Is the ground state in a magnetic field rotationally symmetric?

(a) A particle in the plane has H = −∇² − BL + B²r²/4 + v, with L its angular momentum, B = 2 and v = r⁶/4 − 8r². Let E(m) be its lowest energy with L = m. Without a field the ground state has m = 0. Prove or refute that it still has.
(b) As in (a), with B = 4.
(c) As in (a), with B = 6.

Bounds are rounded outwards (lower ones down, upper ones up). Differences and percentages come from the rounded numbers as printed.

(a) For ψ = rᵐe^(imθ)f(r) with m ≥ 0, f is a radial function in 2m + 2 dimensions with V = v + B²r²/4 − mB, and E(−m) = E(m) + 2mB.

For m = 3, V = r⁶/4 − 7r² − 6. Take f = φ = r⁵ e^(−3r²/2), so that f′/φ = 5/r − 3r. Averaging over the normalized φ², ⟨rⁿ⁺²⟩/⟨rⁿ⟩ = (n + 18)/6, so ⟨1/r²⟩ = 3/8, ⟨r²⟩ = 3 and ⟨r⁶⟩ = 110/3. Then
  kinetic = ⟨9r² − 30 + 25/r²⟩ = 27 − 30 + 75/8 = 51/8
  potential = ⟨r⁶/4 − 7r² − 6⟩ = 55/6 − 21 − 6 = −107/6
and E(3) ≤ 51/8 − 107/6 = −275/24 < −11.45.

For m = 0, V = r⁶/4 − 7r². For real W(r), integrating ‖ψ′ + Wψ‖² by parts gives H = A†A + U, with A = d/dr + W and U = V + div W − W², where div W = W′ + W/r (it is enough to treat ψ that vanish near r = 0). As A†A ≥ 0, E(0) ≥ inf U, and a number lies under U if the difference can be written with no negative term. With W = br² + ar, U = r⁶/4 − b²r⁴ − 2abr³ − (a² + 7)r² + 3br + 2a, and inf U is largest near a = −4.05 and b = 2.58. For W = 103r²/40 − 81r/20,
  div W = 309r/40 − 81/10 and W² = 10609r⁴/1600 − 8343r³/400 + 6561r²/400
  U = r⁶/4 − 10609r⁴/1600 + 8343r³/400 − 9361r²/400 + 309r/40 − 81/10
  U + 191/20 = (r − 2)²[r(r − 13/10)²(r/4 + 33/20) + (379/1600)(r − 1)² + 81r/4000 + 39/3200] + (27/128)(r − 22/15)² ≥ 0
so E(0) ≥ −191/20 = −9.55.

So the claim is false. Uncertified, the levels for m = 0 to 5 are −9.424, −10.944, −11.643, −11.657, −11.085 and −10.000. The proved E(0) − E(3) ≥ −9.55 + 11.45 = 1.9 is 85% of the numerical difference.

(b) For m = 5, V = r⁶/4 − 4r² − 20. Take f = φ = r³ e^(−3r²/2), so that f′/φ = 3/r − 3r. Averaging over the normalized φ², ⟨rⁿ⁺²⟩/⟨rⁿ⟩ = (n + 18)/6, so ⟨1/r²⟩ = 3/8, ⟨r²⟩ = 3 and ⟨r⁶⟩ = 110/3. Then
  kinetic = ⟨9r² − 18 + 9/r²⟩ = 27 − 18 + 27/8 = 99/8
  potential = ⟨r⁶/4 − 4r² − 20⟩ = 55/6 − 12 − 20 = −137/6
and E(5) ≤ 99/8 − 137/6 = −251/24 < −10.45.

For m = 0, V = r⁶/4 − 4r². With W = ar³, U = (1/4 − a²)r⁶ + (4a − 4)r², and inf U is largest near a = 0.323. For W = r³/3,
  div W = 4r²/3 and W² = r⁶/9
  U = 5r⁶/36 − 8r²/3
  U + 9/2 = 5r⁶/36 − 8r²/3 + 9/2 = (r² − 5/2)²(5r²/36 + 119/288) + (9/32)(r² − 47/18)² ≥ 0
so E(0) ≥ −9/2 = −4.5.

So the claim is false. Uncertified, the levels for m = 0 to 5 are −2.828, −5.884, −8.000, −9.424, −10.281 and −10.649. The proved E(0) − E(5) ≥ −4.5 + 10.45 = 5.95 is 76% of the numerical difference.

(c) For m = 5, V = r⁶/4 + r² − 30. Take f = φ = r e^(−3r²/2), so that f′/φ = 1/r − 3r. Averaging over the normalized φ², ⟨rⁿ⁺²⟩/⟨rⁿ⟩ = (n + 14)/6, so ⟨1/r²⟩ = 1/2, ⟨r²⟩ = 7/3 and ⟨r⁶⟩ = 56/3. Then
  kinetic = ⟨9r² − 6 + 1/r²⟩ = 21 − 6 + 1/2 = 31/2
  potential = ⟨r⁶/4 + r² − 30⟩ = 14/3 + 7/3 − 30 = −23
and E(5) ≤ 31/2 − 23 = −15/2 = −7.5.

For m = 0, V = r⁶/4 + r². With W = ar, U = r⁶/4 + (1 − a²)r² + 2a, and inf U is largest near a = 1.22. For W = r,
  div W = 2 and W² = r²
  U = r⁶/4 + 2
  U − 2 = r⁶/4 ≥ 0
so E(0) ≥ 2.

So the claim is false. Uncertified, the levels for m = 0 to 5 are 2.542, −0.373, −2.801, −4.790, −6.377 and −7.595. The proved E(0) − E(5) ≥ 2 + 7.5 = 9.5 is 94% of the numerical difference.